The scattering length of the potential e^(−r) (1 + e^(−r))² in the s wave, bounded by its Born series

In the continuum in three dimensions, H = −∇² + g v(r) (ħ = 1, mass ½), with v(r) = e^(−r) (1 + e^(−r))². At zero energy and ℓ = 0 the radial function R approaches 1 − a/r. How tightly do N Born terms confine a at g = 1.5 and g = −0.74, and what changes with v multiplied by e^(−r)?

Bounds are rounded outwards (lower ones down, upper ones up), as is the limit on the eigenvalues x, but coefficients in formulas go to the nearest. Percentages, except shares of μ, come from the printed numbers.

Expand r R = Σ(−g)ⁿfₙ from the free solution f₀ = r. Later orders are bounded and solve −fₙ₊₁″ = v fₙ with fₙ₊₁(0) = 0. Then a = m₀g − m₁g² + m₂g³ − …, with mₙ = fₙ₊₁(∞).

v f₀ = r e^(−r) + 2r e^(−2r) + r e^(−3r)
f₁ = 139/54 − (2 + r)e^(−r) − (1/2 + r/2)e^(−2r) − (2/27 + r/9)e^(−3r)
m₀ = 139/54 ≈ 2.574074
v f₁ = 139e^(−r)/54 + (85/27 − r)e^(−2r) − (52/27 + 5r/2)e^(−3r) − (83/27 + 19r/9)e^(−4r) − (35/54 + 13r/18)e^(−5r) − (2/27 + r/9)e^(−6r)
f₂ = 2345693/972000 − 139e^(−r)/54 − (29/54 − r/4)e^(−2r) + (97/243 + 5r/18)e^(−3r) + (223/864 + 19r/144)e^(−4r) + (253/6750 + 13r/450)e^(−5r) + (1/324 + r/324)e^(−6r)
m₁ = 2345693/972000 ≈ 2.413264
m₂ ≈ 2.528973, m₃ ≈ 2.697330, m₄ ≈ 2.886602, m₅ ≈ 3.091274, m₆ ≈ 3.310932

These are moments of a positive measure μ on the eigenvalues x of the Birman–Schwinger kernel K = √v (−∇²)⁻¹ √v, and a = ∫ g dμ/(1 + gx). Here Tr K = 29/18 ≈ 1.6111 and Tr K² = 19639/16200 ≈ 1.2123, which exceeds each x², so 0 < x < 1/0.9. For g > −0.9, Jensen's inequality for dμ shows that (139g/54)/(1 + 0.937527g) is below a for repulsion and above it for attraction. For x dμ it gives a ≤ 139g/54 − 2.41326g²/(1 + 1.04795g). For (1 − 0.9x)dμ, whose mean is (m₁ − 0.9m₂)/(m₀ − 0.9m₁) ≈ 0.341150, it gives a ≥ 0.580312g/(1 + 0.341150g) + 1.99376g/(1 + 10g/9). With m₀m₂ − m₁² ≈ 0.68592, m₀m₃ − m₁m₂ ≈ 0.84005 and m₁m₃ − m₂² ≈ 0.11367, the two-point Gauss rule sharpens the first formula to (139g/54 + 0.739217g²)/(1 + 1.22470g + 0.165715g²). Decimals are shown rounded, while these formulas, the Born sums and the bounds use unrounded ones. The tables use such rules for N moments, fixing nodes at the ends of the range as needed (Radau, Lobatto), and gaps are relative to a as found by direct integration.

At g = 1.5 the series diverges, its radius being below m₀/m₁ ≈ 1.067:
N | Born sum | lower | upper | gap
1 | 3.861 | 1.44 | 3.87 | 141%
2 | −1.569 | 1.60 | 1.83 | 13%
3 | 6.967 | 1.697 | 1.750 | 3.1%
4 | −6.689 | 1.7210 | 1.734 | 0.75%
5 | 15.23 | 1.72166 | 1.72260 | 0.055%
6 | −19.98 | 1.7224607 | 1.722542 | 0.0047%
Direct integration (uncertified) gives 1.7224655, so the upper bound has 89% of the slack at N = 4.

At g = −0.74 the sector has no bound state, since 0.74 < 0.9:
N | Born sum | lower | upper | gap
1 | −1.905 | −10.72 | −1.90 | 108%
2 | −3.226 | −9.34 | −6.22 | 38%
3 | −4.251 | −8.88 | −7.79 | 13%
4 | −5.060 | −8.58 | −8.131 | 5.5%
5 | −5.700 | −8.207 | −8.14716 | 0.73%
6 | −6.208 | −8.1517 | −8.148015 | 0.045%
7 | −6.610 | −8.148118 | −8.14803374 | 0.0010%
Direct integration (uncertified) gives −8.14803426, so the four-term sum misses by 38% and the Gauss rule by 0.21%.

With v multiplied by e^(−r):
v f₀ = r e^(−2r) + 2r e^(−3r) + r e^(−4r)
f₁ = 371/864 − (1/4 + r/4)e^(−2r) − (4/27 + 2r/9)e^(−3r) − (1/32 + r/16)e^(−4r)
m₀ = 371/864 ≈ 0.4293981
m₁ ≈ 0.1385821, m₂ ≈ 0.04947736, m₃ ≈ 0.01792785
Now Tr K = 77/144 ≈ 0.53472 and Tr K² = 7047529/50803200 ≈ 0.13872, so 0 < x < 1/2.6. For g > −2.6, 0.110381g/(1 + 0.143895g) + 0.319017g/(1 + 5g/13) ≤ a ≤ 371g/864 − 0.138582g²/(1 + 0.357026g). At g = 1.5 that is 0.43963 ≤ a ≤ 0.44104, around the integrated 0.440523, a gap of 0.32% instead of 3.1%. The Gauss rule (371g/864 + 0.0385041g²)/(1 + 0.412405g + 0.0178730g²) gives a ≥ 0.440512. Numerically, the largest x is 1/2.751 instead of 1/0.9336, and its share of μ 87% instead of 85%.